The second [3,1]S° level of four electrons on a many-valley donor of charge 4, by projecting the repulsion

In an isotropic effective-mass model, four electrons with spin and valley labels are bound to a fixed charge Z = 4. In the continuum and in effective hartree, H = Σᵢ(pᵢ²/2 − 4/rᵢ) + Σᵢ<ⱼ 1/rᵢⱼ. The sector [3,1]S° has an orbital function of Young symmetry [3,1] (three electrons can share an orbital, but not four), L = 0 and odd parity, with multiplets at E₁ ≤ E₂ ≤ …. Enclose E₂.

Bounds and ranges are rounded outwards (lower ends down, upper ends up), with the blocks' levels rounded down. The shares kept and each step's gap come from the printed numbers.

Without repulsion the orbitals lie at −8/n², and [3,1]S° begins with 1s2p²3p at −12.889; 1s2p²4p at −12.5; 1s2p²5p at −12.32. So E₂ ≥ −12.5. As Z → ∞ the second level becomes 1s2p²4p. The hydrogenic Slater integrals of 1s2p²4p, in units of Z, are F⁰ = 59/243, G¹ = 112/2187 for 1s2p; F⁰ = 120149/1953125, G¹ = 270144/48828125 for 1s4p; F⁰ = 93/512, F² = 45/512 for 2p²; F⁰ = 1457/26244, F² = 65/6561, G⁰ = 560/177147, G² = 2128/531441 for 2p4p.

For a projector P on pair functions, Cauchy–Schwarz gives 1/r₁₂ ≥ P(P r₁₂ P)⁻¹P (Bazley). With a single function this replaces ⟨1/r₁₂⟩ by 1/⟨r₁₂⟩. At Z = 4 the six pairs of 1s2p²4p [3,1]S° are:
pair | number | ⟨1/r₁₂⟩ | ⟨r₁₂⟩ | share kept
1s2p [1,1]P° | 1/2 | F⁰ − G¹/3 = 0.9029 | 1.345 | 82%
1s2p [2]P° | 3/2 | F⁰ + G¹/3 = 1.039 | 1.277 | 75%
1s4p [2]P° | 1 | F⁰ + G¹/3 = 0.2534 | 5.763 | 68%
2p² [1,1]Pᵉ | 1 | F⁰ − F²/5 = 0.6563 | 1.805 | 84%
2p4p [1,1]Pᵉ | 1/2 | F⁰ − F²/5 + G⁰ − G²/5 = 0.2236 | 5.907 | 76%
2p4p [2]Pᵉ | 3/2 | F⁰ − F²/5 − G⁰ + G²/5 = 0.2047 | 5.926 | 82%
Summed over pairs, that keeps 2.61 of a repulsion of 3.34.

Let P cover all pairs from 1s, 2p–4p, so that an electron outside this set feels no repulsion. Lower all omitted orbitals of each l to the first of them, written for instance ≥3d (Fox). This comparison Hamiltonian splits into blocks. The inner block, with all four in the set, has nine states, starting at −10.014 and −9.683. The others have infinitely degenerate levels. Here are the lowest few, one for each symmetry of the core, which is named by its largest component:
1s2p [1,1]P° + ≥3d, ≥3d: −9.237 − 8/9 − 8/9 ≥ −11.015
1s2p [2]P° + ≥3d, ≥3d: −9.193 − 8/9 − 8/9 ≥ −10.971
1s + ≥3d, ≥3d, ≥4f: −8.000 − 8/9 − 8/9 − 8/16 ≥ −10.278
1s2p² [2,1]Pᵉ + ≥5p: −9.924 − 8/25 ≥ −10.244
The first undercuts −9.683, so E₂ ≥ −11.015.

Next we add hydrogenic shells or compact orbitals r^(l+j) exp(−3.2r), j = 0, 1, …, whose one-electron levels are also replaced by lower bounds. Compact (1,1) means one s and one p in all. At each step E₂ lies above the lesser of the two block columns, and below full CI in the same orbitals, all verified in interval arithmetic. Gaps are relative to 2.657, the best CI energy's rise above −12.5, and times leave out the integrals and the other moves.
step | added | states | inner block's second level | lowest other block | CI | gap | seconds | other moves tried, and their gaps
1 | 1s, 2p–4p | 9 | −9.683 | [1,1]P° + ≥3d, ≥3d at −11.015 | −9.463 | 58% | 0.04 | –
2 | 5p–6p, 3d–4d, 4f | 595 | −9.950 | [2,1]Pᵉ + ≥7p at −10.073 | −9.805 | 10% | 0.2 | –
3 | 7p–8p | 1320 | −9.953 | [2,1]Pᵉ + ≥9p at −10.006 | −9.815 | 7.2% | 0.3 | compact (1,1): 7.7%
4 | compact (1,1) | 2126 | −9.911 | [2,1]Pᵉ + ≥9p at −9.964 | −9.833 | 4.9% | 0.4 | 9p–10p: 5.9%
5 | compact (2,2,1) | 4767 | −9.867 | [2,1]Pᵉ + ≥9p at −9.921 | −9.841 | 3.0% | 0.7 | 9p–10p: 3.7%
6 | 9p–10p | 7950 | −9.867 | [2,1]Pᵉ + ≥11p at −9.889 | −9.841 | 1.8% | 1.2 | –
7 | 11p–12p | 12381 | −9.867 | [2,1]Pᵉ + ≥13p at −9.870 | −9.841 | 1.1% | 1.7 | compact (3,3,2,1): 1.4%
8 | compact (3,3,2,1) | 24984 | −9.858 | [2,1]Pᵉ + ≥13p at −9.861 | −9.842 | 0.72% | 6.1 | –
9 | compact (5,4,3,2) | 47979 | −9.854 | [2,1]Pᵉ + ≥13p at −9.857 | −9.843 | 0.53% | 17 | –
Step 2 moves the limiting block's ≥3d to ≥5d for two electrons, worth 8(1/9 − 1/25 + 1/9 − 1/25) = 1.14, and the bound, now set by [2,1]Pᵉ + ≥7p, gains 0.942. Step 3 moves the limiting block's ≥7p to ≥9p, worth 8(1/49 − 1/81) = 0.0645, and the bound, now set by [2,1]Pᵉ + ≥9p, gains 0.067. The block [2,1]Pᵉ + ≥13p still limits the last step. Shells beyond n = 12 weren't tried. Thus −9.857 ≤ E₂ ≤ −9.843, from step 9.

These diagnostics are uncertified, and use unrounded values. The last CI state's repulsion of 1.97 comes mainly from the pair symmetries below. The fourth column is the share that the projection misses in each step's own CI state, or a dash if that has no such pairs. The last is how far the second inner level, whichever state that then is, falls if this symmetry's repulsion is dropped.
symmetry | pairs | repulsion | missed at steps 1–9 | fall
[2]P° | 2.49 | 1.06 | 8.8%, 7.0%, 7.0%, 3.3%, 1.4%, 1.4%, 1.4%, 0.94%, 0.70% | 1.30
[1,1]Pᵉ | 1.49 | 0.451 | 6.5%, 2.3%, 2.2%, 2.3%, 1.0%, 1.0%, 1.0%, 0.35%, 0.27% | 0.500
[1,1]P° | 0.50 | 0.342 | 4.4%, 6.6%, 6.5%, 2.1%, 0.62%, 0.62%, 0.62%, 0.33%, 0.20% | 0.630
[2]Pᵉ | 1.50 | 0.113 | 3.4%, 1.0%, 0.65%, 0.52%, 0.42%, 0.42%, 0.42%, 0.36%, 0.32% | 0.165
[2]D | 0.01 | 0.00318 | –, 14%, 14%, 14%, 3.5%, 3.5%, 3.5%, 0.93%, 0.63% | 0.00770
In all 0.0098 is missed, 76% of it in [2]P° pairs, against a last gap of 0.014 that includes a drop of 0.003 to the block [2,1]Pᵉ + ≥13p. Traces aside, the CI state (in brackets, the inner block's) has 1.000 (1.000) s, 2.992 (2.993) p and 0.008 (0.007) d electrons, and in unscreened orbitals it includes 33% (34%) 1s2p²6p, 16% (16%) 1s2p3p6p, 12% (12%) 1s2p²7p and 11% (12%) 1s2p²5p.

Only a core of unnatural parity couples with a free electron to S°. The [3,1]S° continuum starts at the lowest [2,1]Pᵉ level of three electrons, which a separate calculation puts in [−9.800, −9.799]. So E₂ is bound by 0.043 to 0.058. Step 9's other eigenvalues put E₁ in [−9.902, −9.891]. With the inner block's next level in place of its second, the best step gives only E₃ ≥ −9.857, which proves no gap above E₂.

Beyond first order, Δ = E₂ + (25/32)Z² − 0.83480Z lies in [−0.697, −0.682]. Projection and CI at other charges give:
Z = 6 (1s, 2p–7p, 3d + 25 compact): E₂ in [−23.818, −23.799], Δ in [−0.702, −0.682]
Z = 10 (1s, 2p–5p, 3d + 25 compact): E₂ in [−70.506, −70.460], Δ in [−0.729, −0.683]